Bounds from concavity in the Hubbard model on the orthogonal-dimer chain at n = 1

Spin-½ electrons move on an infinite one-dimensional lattice with sites A, B, C and D in each cell. Each cell's bonds, with the far end's cell offset in brackets, are of three types:
  α (sides): A–B, A–C, B–D, C–D, with t = 1
  β (dimers): B–C, with t = 1.5
  γ (dimers): D–A(1), with t = 1.5
Each site has three bonds.

  H = −Σ_bonds t T_ij + Σ_sites U d_i,

with T_ij = Σ_σ (c†_iσ c_jσ + h.c.), n_i = n_i↑ + n_i↓ and d_i = n_i↑ n_i↓. Here U = 1. There is n = 1 electron per site, and e is the ground-state energy per site. Let x = 1.5 be the hopping on the β and γ bonds. What do energy bounds at other values of x prove about w = ⟨∂H/∂x⟩ per site, in any ground state at x = 1.5?

Bounds on e and w are rounded outwards (lower ones down, upper ones up). Gaps come from the printed numbers.

Here w = −0.25⟨T_ij on β bonds⟩ − 0.25⟨T_ij on γ bonds⟩, averaged over equivalent terms. The ground state at x = 1.5 is a trial state at any other x, so e(x) ≤ e(1.5) + (x − 1.5)w. A lower bound at a larger x therefore limits w from below, and one at a smaller x from above.

Lower bounds come from Anderson's argument. In a symmetry-averaged state equivalent terms have equal means, so one cell of H − μ Σ n_i has the same mean as any cluster operator h with the same total coefficient for each type of term. That mean is at least the lowest level of h over all particle numbers. The equivalent sites are A ~ D and B ~ C. The coefficients are optimized on the sites B0 C0 D0 A1, and then on A0 B0 C0 D0 A1 B1 C1 D1, there with T_ij and S_i·S_j allowed on further pairs (S_i the spin at i), in 3 s a point. Sites are named by position, so B1 is site B of cell 1. Upper bounds are from matrix-product states of bond dimension up to 56. The gap between the two is given relative to the energy that the upper bound gains over uncorrelated sites, filled at random so as to minimize just the on-site terms. These have energy 0.

At x = 1.5, with sites numbered from 1 as listed, the coefficients on four sites, at μ = 1.45, round to
  h = −4(T_13 + T_23)/2 − 1.5 T_12 − 1.5 T_34 + 1.75 d_3 + 0.25 d_4 + 2(d_1 + d_2)/2 − 2.84 n_3 − 0.06 n_4 − 2.9(n_1 + n_2)/2.
With 0, 1, 2, … electrons the lowest levels are about 0.00, −5.92, −11.34, −12.15, −12.812, −12.35, −11.40, −9.68, −7.60. The proved minimum gives e ≥ [−12.8116 + 1.45 × 4]/4 = −1.7529.

At x = 3, the coefficients on four sites, at μ = 0, round to
  h = −4(T_13 + T_23)/2 − 3 T_12 − 3 T_34 + 1.62 d_3 + 0.38 d_4 + 2(d_1 + d_2)/2 − 0.93 n_3 + 0.93 n_4.
The levels are about 0.00, −5.51, −10.66, −11.54, −12.237, −8.77, −4.81, −0.62, 4.00. The proved minimum gives e ≥ −12.2374/4 ≥ −3.0594.

The table's other lower bounds, including all those on 8 sites, come from separate certificates that are not shown. Unless stated otherwise, what follows uses the better lower bound in each row.
x | lower bound, 4 sites | lower bound, 8 sites | upper bound | gap
0 | −1.2088 | −0.8353 | – | –
0.375 | −1.2225 | −0.9019 | – | –
0.75 | −1.2724 | −1.0478 | −1.0165 | 3.1%
1.125 | −1.4603 | −1.2877 | – | –
1.5 | −1.7529 | −1.5791 | −1.5494 | 1.9%
2.25 | −2.3863 | −2.2296 | – | –
3 | −3.0594 | −2.9247 | −2.9175 | 0.25%
4.5 | −4.4680 | −4.3675 | – | –
6 | −5.9170 | −5.8384 | – | –

The chords from x = 1.5 are:
  to 0: w ≤ (−1.5494 + 0.8353)/1.5 ≤ −0.476
  to 0.375: w ≤ (−1.5494 + 0.9019)/1.125 ≤ −0.575
  to 0.75: w ≤ (−1.5494 + 1.0478)/0.75 ≤ −0.668
  to 1.125: w ≤ (−1.5494 + 1.2877)/0.375 ≤ −0.697
  to 2.25: w ≥ (−2.2296 + 1.5494)/0.75 ≥ −0.907
  to 3: w ≥ (−2.9247 + 1.5494)/1.5 ≥ −0.917
  to 4.5: w ≥ (−4.3675 + 1.5494)/3 ≥ −0.940
  to 6: w ≥ (−5.8384 + 1.5494)/4.5 ≥ −0.954
So −0.907 ≤ w ≤ −0.697, from x = 2.25 and 1.125. The trial state has −0.847 (uncertified). With four sites the range is −0.971 to −0.369.

At x = 0.75 the best chords go to 1.125 and 0.375: w ≥ (−1.2877 + 1.0165)/0.375 ≥ −0.724 and w ≤ (−1.0165 + 0.9019)/0.375 ≤ −0.305, against −0.446 in the trial state.
At x = 3 the best chords go to 4.5 and 2.25: w ≥ (−4.3675 + 2.9175)/1.5 ≥ −0.967 and w ≤ (−2.9175 + 2.2296)/0.75 ≤ −0.917, against −0.950 in the trial state.
Thus w falls by at least 0.193 from x = 0.75 to 3. Concavity also fills in the table: e(1.875) is at least the average of −1.5791 and −2.2296, so at least −1.9044, and at most −1.5494 + 0.375 × (−0.697) ≤ −1.8107.